A Schur complement for atoms coupled to cavities on a graph of eight sites and ten bonds

The bonds ⟨ij⟩ are 1–2, 2–3, 2–4, 2–5, 3–4, 3–5, 3–6, 4–5, 4–7, 5–8. N bosonic excitations hop by −Σ t(bᵢ†bⱼ + bⱼ†bᵢ). On sites 1, 6, 7 and 8 a two-level atom holds at most one, at energy δ, and elsewhere a cavity holds any number, at energy 0. Enclose the lowest eigenvalue E₀ for
  (a) N = 2; t = 1; δ = −6
  (b) N = 2; t = 1; δ = 2
  (c) N = 2; t = 1; δ = −8

Bounds, including intermediate ones, are rounded outwards (lower ones down, upper ones up). Percentages come from the rounded numbers as printed.

(a) Use the symmetric wavefunction ψ of the N positions, labelled by the sites' occupations. A hop from a site with n bosons then carries a factor n. No off-diagonal element is positive, so by Perron–Frobenius some ground state is nonnegative and has every symmetry. Up to the site permutations (1 6 7 8)(2 3 4 5) and (1 6)(2 3), the amplitudes (with their weights) are ψ₁ on 11000000 (8), ψ₂ on 10100000 (24), ψ₃ on 10000100 (12), ψ₄ on 02000000 (4), ψ₅ on 01100000 (12). The weight w counts the configurations that share an amplitude, times N!/Π nᵢ!. H is symmetric for the squared norm Σ wψ², and ⟨H⟩ = Σ wψ(Hψ)/Σ wψ². On the amplitudes, H acts as
  (Hψ)₁ = −6ψ₁ − 3ψ₂ − ψ₄
  (Hψ)₂ = −ψ₁ − 8ψ₂ − ψ₃ − ψ₅
  (Hψ)₃ = −2ψ₂ − 12ψ₃
  (Hψ)₄ = −2ψ₁ − 6ψ₅
  (Hψ)₅ = −2ψ₂ − 2ψ₄ − 4ψ₅

Single out ψ₃, which has the lowest diagonal entry. Call its index a, and write Hₐₖ for the coefficient of ψₖ in (Hψ)ₐ. The block Q of the other amplitudes has no positive off-diagonal element. So for any positive vector u, it exceeds the diagonal matrix of the ratios dₖ = (Qu)ₖ/uₖ by a sum of squares. Eliminating those amplitudes then proves H ≥ E, if E is below every dₖ and Σₖ HₐₖHₖₐ/(dₖ − E) ≤ Hₐₐ − E. With u = (1, …, 1) the ratios are −10, −10, −8, −8, and E = −12.74 passes:
  2/(−10 + 12.74) ≤ 0.7300 ≤ −12 + 12.74 = 0.74.

With u = (2, 3, 1, 1) the ratios are −11, −9, −10, −12, and E = −12.57 passes:
  2/(−9 + 12.57) ≤ 0.5603 ≤ −12 + 12.57 = 0.57.

For an upper bound, ψ = (2, 4, 15, 1, 1) has Hψ = (−25, −50, −188, −10, −14) and ⟨H⟩ = (−400 − 4800 − 33840 − 40 − 168)/(32 + 384 + 2700 + 4 + 12) = −9812/783 ≤ −12.5312. Second-order perturbation theory, Hₐₐ − Σₖ HₐₖHₖₐ/(Hₖₖ − Hₐₐ), gives −12 − 1/2 = −12.5, provably too high.

Hence −12.57 ≤ E₀ ≤ −12.5312, a gap of 7.3% of the trial energy's depth below the best unsymmetrized configuration (at −12). Numerically (uncertified) E₀ ≈ −12.5325, so the lower bound has 97% of the slack.

(b) Now
  (Hψ)₁ = 2ψ₁ − 3ψ₂ − ψ₄
  (Hψ)₂ = −ψ₁ − ψ₃ − ψ₅
  (Hψ)₃ = −2ψ₂ + 4ψ₃
  (Hψ)₄ = −2ψ₁ − 6ψ₅
  (Hψ)₅ = −2ψ₂ − 2ψ₄ − 4ψ₅

Single out ψ₅. With u = (1, …, 1) the ratios are −2, −2, 2, −2, and E = −6.88 passes:
  2/(−2 + 6.88) + 12/(−2 + 6.88) ≤ 2.8689 ≤ −4 + 6.88 = 2.88.

With u = (2, 2, 1, 9) the ratios are −11/2, −3/2, 0, −4/9, and E = −6.42 passes:
  2/(−3/2 + 6.42) + 12/(−4/9 + 6.42) ≤ 2.4147 ≤ −4 + 6.42 = 2.42.

For an upper bound, ψ = (3, 3, 1, 16, 16) has Hψ = (−19, −20, −2, −102, −102) and ⟨H⟩ = (−456 − 1440 − 24 − 6528 − 19584)/(72 + 216 + 12 + 1024 + 3072) = −7008/1099 ≤ −6.3767. Second-order perturbation theory gives −4 − 1/2 − 3 = −7.5, provably too low.

Hence −6.42 ≤ E₀ ≤ −6.3767, a gap of 0.68% of the trial energy's depth below the best unsymmetrized configuration (at 0). Numerically E₀ ≈ −6.3819, so the lower bound has 88% of the slack.

(c) Now
  (Hψ)₁ = −8ψ₁ − 3ψ₂ − ψ₄
  (Hψ)₂ = −ψ₁ − 10ψ₂ − ψ₃ − ψ₅
  (Hψ)₃ = −2ψ₂ − 16ψ₃
  (Hψ)₄ = −2ψ₁ − 6ψ₅
  (Hψ)₅ = −2ψ₂ − 2ψ₄ − 4ψ₅

Single out ψ₃. With u = (1, …, 1) the ratios are −12, −12, −8, −8, and E = −16.45 passes:
  2/(−12 + 16.45) ≤ 0.4495 ≤ −16 + 16.45 = 0.45.

With u = (1, 2, 1, 1) the ratios are −15, −11, −8, −10, and E = −16.38 passes:
  2/(−11 + 16.38) ≤ 0.3718 ≤ −16 + 16.38 = 0.38.

For an upper bound, ψ = (2, 5, 29, 1, 1) has Hψ = (−32, −82, −474, −10, −16) and ⟨H⟩ = (−512 − 9840 − 164952 − 40 − 192)/(32 + 600 + 10092 + 4 + 12) ≤ −16.3441. Second-order perturbation theory gives −16 − 1/3 ≈ −16.333, provably too high.

Hence −16.38 ≤ E₀ ≤ −16.3441, a gap of 10% of the trial energy's depth below the best unsymmetrized configuration (at −16). Numerically E₀ ≈ −16.3453, so the lower bound has 97% of the slack.